A renormalized lower bound for the spin-½ XXZ chain with a three-spin term

Each site n ∈ ℤ has a spin Sₙ of length ½ (ħ = 1), and

H = Σₙ [−(SˣₙSˣₙ₊₁ + SʸₙSʸₙ₊₁) − 0.5 SᶻₙSᶻₙ₊₁ + SˣₙSᶻₙ₊₁Sˣₙ₊₂ + SʸₙSᶻₙ₊₁Sʸₙ₊₂].

Bound the ground-state energy per site, e, by consistent marginals that a matrix-product tensor compresses.

Bounds are rounded outwards (lower ones down, upper ones up). Gaps come from the printed numbers.

Take the matrix-product state with A(↑) = [[−6, −4], [4, −1]] and A(↓) = [[9, −3], [3, 5]]. On the entries 11, 12, 22 of a symmetric M, its transfer map M → ΣAMAᵀ is [[117, −6, 25], [3, 26, −11], [25, 22, 26]], with leading eigenvalue 123.42. Contracting with the left and right fixed points [[0.796, −0.001], [−0.001, 0.204]] and [[0.796, 0.001], [0.001, 0.204]] (shown rounded) gives ⟨SˣₙSˣₙ₊₁ + SʸₙSʸₙ₊₁⟩ = 0.27200, ⟨SᶻₙSᶻₙ₊₁⟩ = −0.03722 and ⟨SˣₙSᶻₙ₊₁Sˣₙ₊₂ + SʸₙSᶻₙ₊₁Sʸₙ₊₂⟩ = −0.06395, so e ≤ −0.3173. Bond dimension χ = 48 gives e ≤ −0.3232. The best product state found has −0.2731, which puts the correlation energy at about 0.0501. Gaps to −0.3232, in brackets below, are fractions of that.

Minimizing the energy over density matrices of a window whose left and right marginals agree gives e ≥ −0.459 on 3 sites (271%), −0.37501 on 4 (103%), −0.347 on 5 (48%), −0.347 on 6 (48%), −0.338 on 7 (30%) and −0.3329 on 8 (19%), the last in 2 s.

Beyond six sites, keep only ω = (1⊗W⊗1)ρ(1⊗W⊗1)ᵀ, of side 4χ², where W sends the inner spins to the product of their matrices: ↑↑ → [[20, 28], [−28, −15]], ↑↓ → [[−66, −2], [33, −17]], ↓↑ → [[−66, −33], [2, −17]], ↓↓ → [[72, −42], [42, 16]], and so on. If R and L multiply in one more spin's matrix on the right and on the left, the next length's ω′ ⪰ 0 has tr_right ω′ = (1⊗R)ω(1⊗R)ᵀ and tr_left ω′ = (L⊗1)ω(L⊗1)ᵀ. The state is also averaged over rotations about z, which the six-site ρ must respect. The true state meets all these conditions whatever the tensor, so each entry below is a lower bound on e. A column ends when it stalls, closes the gap or reaches a preset length.

sites | side of ρ | the tensor above | a χ = 3 tensor with energy −0.3217 | a χ = 4 tensor with energy −0.3224
8 | 256 | −0.334 (22%), 0.1 s | −0.3329 (19%), 0.4 s | −0.3329 (19%), 3 s
12 | 4096 | −0.3307 (15%), 0.3 s | −0.3286 (11%), 1 s | −0.3285 (11%), 13 s
16 | 65536 | −0.3297 (13%), 0.4 s | −0.3264 (6.4%), 2 s | −0.32611 (5.8%), 20 s
24 | 2²⁴ | −0.3293 (12%), 0.7 s | −0.3253 (4.2%), 4 s | −0.3248 (3.2%), 52 s
32 | 2³² | −0.3292 (12%), 0.9 s | −0.3251 (3.8%), 4 s | not run

Compression leaves a gap of 0.0016 at best in this table, 6.1 times smaller than the 0.0097 of eight full sites. A random χ = 2 tensor gives −0.337 (28%) on 12 sites. Altogether −0.3248 ≤ e ≤ −0.3232. The lower bound comes from the table's entry for 24 sites and χ = 4, and the upper from the state with χ = 48, by separate certificates that are not printed.

uncertified mean | optimum on 24 sites, χ = 4 | a trial state of large χ
SˣₙSˣₙ₊₁ + SʸₙSʸₙ₊₁ | 0.2709 | 0.2697
SᶻₙSᶻₙ₊₁ | −0.0341 | −0.0329
SˣₙSᶻₙ₊₁Sˣₙ₊₂ + SʸₙSᶻₙ₊₁Sʸₙ₊₂ | −0.0709 | −0.0700